The transverse-field Ising model on a 15-site fragment of the kagome lattice, at Γ = 1

With Pauli matrices on 15 sites, H = C − Γ Σ Xᵢ and C = Σ J ZᵢZⱼ over 20 bonds:
J = 1 on the path 6–7–…–10, 1–2, 2–3, 2–4, 3–4, 4–7, 4–8, 5–9, 5–10, 6–11, 7–11, 8–12, 9–12, 12–13, 12–14, 13–14, 14–15
Bound the lowest energy E₀.

Bounds are rounded outwards (lower ones down, upper ones up), and the values g(b) are rounded down before they are summed. Errors come from the printed bounds.

C is least, −8, in 1458 configurations, such as {2,7,9,14} down, which frustrates 3–4, 4–8, 5–10, 6–11, 8–12, 12–13. So −8 − 15×1 = −23 ≤ E₀ ≤ −15, the energy with every X = 1. Give each site half of its bonds' energy, of size at most ½Σ|J|. Xᵢ anticommutes with that, so E₀ ≥ −2×√(1² + 0.5²) − 6×√(1² + 1²) − 2×√(1² + 1.5²) − 5×√(1² + 2²) ≥ −25.508. That ignores frustration. Sharing out only 0.3C, and bounding the rest by C's minimum, E₀ ≥ −0.7×8 − 2×√(1² + 0.15²) − 6×√(1² + 0.3²) − 2×√(1² + 0.45²) − 5×√(1² + 0.6²) ≥ −21.911.

No off-diagonal element is positive, so E₀ ≥ min Hψ/ψ over configurations, for any ψ > 0 (Barta). Take ψ = r^(C/2) with r = 0.712. If flipping site i raises C by 2bᵢ, then Hψ/ψ = Σ g(bᵢ) with g(b) = −b/2 − 0.712ᵇ, which is at least −2.257 at b = 4, −1.861 at 3, −1.507 at 2, −1.212 at 1, −1 at 0, −0.905 at −1, −0.973 at −2, −1.271 at −3, −1.892 at −4. The worst configuration at each value of C:
C | configurations | down spins of the worst | Hψ/ψ
−8 | 1458 | {2,7,9,14} | 2g(4) + 2g(3) + 2g(1) + 9g(0) ≥ −19.66
−6 | 2916 | {2,5,7,12} | 2g(4) + g(3) + g(2) + g(1) + 8g(0) + 2g(−1) ≥ −18.904
−4 | 4374 | {1,4,9,14} | 2g(4) + g(3) + 3g(1) + 6g(0) + 3g(−2) ≥ −18.93
−2 | 5832 | {2,7,9} | 2g(4) + g(3) + g(1) + 7g(0) + g(−1) + 2g(−2) + g(−3) ≥ −18.709
0 | 5346 | {2,7,14} | g(4) + 2g(3) + 2g(1) + 5g(0) + 4g(−2) + g(−4) ≥ −19.187
2 | 4860 | {2,5,7} | g(4) + g(3) + g(2) + g(1) + 5g(0) + g(−1) + 3g(−2) + g(−3) + g(−4) ≥ −18.824
4 | 3510 | {2,5,14} | 2g(3) + g(2) + 2g(1) + 3g(0) + 5g(−2) + 2g(−4) ≥ −19.302
6 | 2160 | {2,7} | g(4) + g(3) + g(1) + 4g(0) + g(−1) + 4g(−2) + g(−3) + 2g(−4) ≥ −19.182
8 | 1350 | {2,14} | 2g(3) + 2g(1) + 2g(0) + 6g(−2) + 3g(−4) ≥ −19.66
10 | 540 | {2,5} | g(3) + g(2) + g(1) + 2g(0) + g(−1) + 5g(−2) + g(−3) + 3g(−4) ≥ −19.297
12 | 306 | {1,14} | g(3) + 2g(1) + g(0) + g(−1) + 6g(−2) + 4g(−4) ≥ −19.596
14 | 72 | {2} | g(3) + g(1) + g(0) + g(−1) + 6g(−2) + g(−3) + 4g(−4) ≥ −19.655
16 | 38 | {2…14} | 2g(1) + 2g(−1) + 6g(−2) + 5g(−4) ≥ −19.532
18 | 4 | {1} | g(1) + 2g(−1) + 6g(−2) + g(−3) + 5g(−4) ≥ −19.591
20 | 2 | {} | 2g(−1) + 6g(−2) + 2g(−3) + 5g(−4) ≥ −19.65
So Barta's bound is E₀ ≥ −19.66.

The eigenvector certifies −18.36383 ≤ E₀ ≤ −18.36382. It has mean X ≈ 0.86, and weight ≈ 0.39 on the 1458 minima of C. Optimized Barta and Rayleigh bounds, with sizes counted after symmetry, and errors from that upper end relative to the 3.36382 that it gains below −15:
  log ψ ∝ C (1 parameter): −19.660 (39%) and −18.305 (1.7%)
  a weight per bond (9 parameters): −19.074 (21%) and −18.321 (1.3%)
  + ZᵢZⱼ at distance 2 (20 parameters, 0.5 s): −18.591 (6.8%) and −18.3591 (0.14%)
  + all ZᵢZⱼ (43 parameters, 0.6 s): −18.549 (5.5%) and −18.3613 (0.075%)
  + any function of each bᵢ (50 parameters, 1 s): −18.425 (1.8%) and −18.3634 (0.012%)
Minimizing ⟨H⟩ subject only to ⟨O†O⟩ ≥ 0 needs no enumeration. It gives −18.764 (12%; 136 moments) with O spanned by 1 and single Paulis, −18.764 (12%; 300 moments) with bond ZZ too and −18.3713 (0.22%; 1902 moments, 2 s) with all bond strings.

The two simple lower bounds at other fields, each retuned, with wC shared out among the sites and the rest bounded by C's minimum:
Γ | w | anticommutation ≥ | r | Barta ≥ | E₀ ≤
0.25 | 0.05 | −11.51 | 0.51 | −10.61 | −9.92
3 | 0.85 | −49.73 | 0.8636 | −47.39 | −46.44
10 | 1 | −151.54 | 0.9529 | −150.86 | −150.47